Building the Kantorovich potential of three electrons on 6 sites of a square lattice

A finite lattice model has three electrons, at most one per site. The sites are A (0,0), B (1,0), C (1,1), D (2,1), E (1,2), F (1,3):

  A B
    C D
    E
    F

The softened Coulomb pair energy 200/√(r² + 1) is rounded to w = 141, 115, 89, 82, 63, 60 at squared distances r² = 1, 2, 4, 5, 9, 10. The mean occupations are ρ = A 0.2, B 0.3, C 0.4, D 0.8, E 0.6, F 0.7. A plan is a mixture of configurations (lists of occupied sites) with these means, and V is the least mean repulsion of any plan. No quantum state with these occupations has less.

The pair energies are
    B   C   D   E   F
A 141 115  82  82  60
B     141 115  89  63
C         141 141  89
D             115  82
E                 141

Given any potential u on the sites, call a configuration's repulsion minus its sum of u its net energy. If c is the lowest of the 20 net energies, averaging gives V ≥ c + Σ u_i ρ_i. Start from u = 0. The lowest configuration is ADF, so V ≥ c = 82 + 60 + 82 = 224.

If every lowest configuration has at most k electrons in a set S, but ρ(S) > k, raising u on S by δ gains δ(ρ(S) − k), until a fuller configuration ties. Each step scans many sets for an S with a large gain. It lists the configurations that are lowest, then one that ties with them soonest and its present net energy.
1. S = CDE has ρ = 1.8 but gets 1 from ADF. ADE has 2 there, at 279, so δ = 55. Now u = (0, 0, 55, 55, 55, 0), c = 169, V ≥ 268.
2. S = BCEF has ρ = 2 but gets 1 from ADE, ADF. CDF has 2 there, at 312 − 55 − 55 = 202, so δ = 33. Now u = (0, 33, 88, 55, 88, 33), c = 136, V ≥ 301.
3. S = DEF has ρ = 2.1 but gets 2 from ADE, ADF, CDF. DEF has 3 there, at 338 − 55 − 88 − 33 = 162, so δ = 26. Now u = (0, 33, 88, 81, 114, 59), c = 84, V ≥ 303.6.
4. S = B has ρ = 0.3 but gets none from ADE, ADF, CDF, DEF. BDF has 1 there, at 260 − 33 − 81 − 59 = 87, so δ = 3. Now u = (0, 36, 88, 81, 114, 59), c = 84, V ≥ 304.5.
5. S = BCDE has ρ = 2.1 but gets at most 2 from ADE, ADF, BDF, BEF, CDF, DEF. BDE has 3 there, at 319 − 36 − 81 − 114 = 88, so δ = 4. Now u = (0, 40, 92, 85, 118, 59), c = 76, V ≥ 304.9.

The lowest configurations can now be mixed into ρ, and such a plan attains the bound:
probability | configuration | repulsion | sum of u
0.4 | CDF | 141 + 89 + 82 = 312 | 236
0.2 | ADE | 82 + 82 + 115 = 279 | 203
0.2 | BEF | 89 + 63 + 141 = 293 | 217
0.1 | BDE | 115 + 89 + 115 = 319 | 243
0.1 | DEF | 115 + 82 + 141 = 338 | 262
Hence V = 0.4·312 + 0.2·279 + 0.2·293 + 0.1·319 + 0.1·338 = 304.9, which is 82.11 below the mean field, Σ_{i<j} w_ij ρ_i ρ_j = 387.01. Relative to that 82.11, the gap was 98.5% initially, 45% after step 1, 1.6% after step 3 and 0.49% after step 4.

Since c doesn't depend on ρ, the same u is a tangent bound for every other density:
charge moved | tangent bound | exact | an optimal plan
0.1 from E to D | 304.9 − 0.1·33 = 301.6 | 301.6 | 0.4 CDF + 0.2 ADE + 0.1 BDE + 0.1 BDF + 0.1 BEF + 0.1 DEF
0.2 from E to F | 304.9 − 0.2·59 = 293.1 | 293.5 | 0.4 CDF + 0.2 BEF + 0.1 ADE + 0.1 ADF + 0.1 BDF + 0.1 DEF
0.3 from E to C | 304.9 − 0.3·26 = 297.1 | 302.3 | 0.5 CDF + 0.2 ADE + 0.2 BCF + 0.1 BDE
0.6 from F to B | 304.9 − 0.6·19 = 293.5 | 333.2 | 0.5 BDE + 0.2 BCD + 0.1 ABE + 0.1 ACD + 0.1 BCF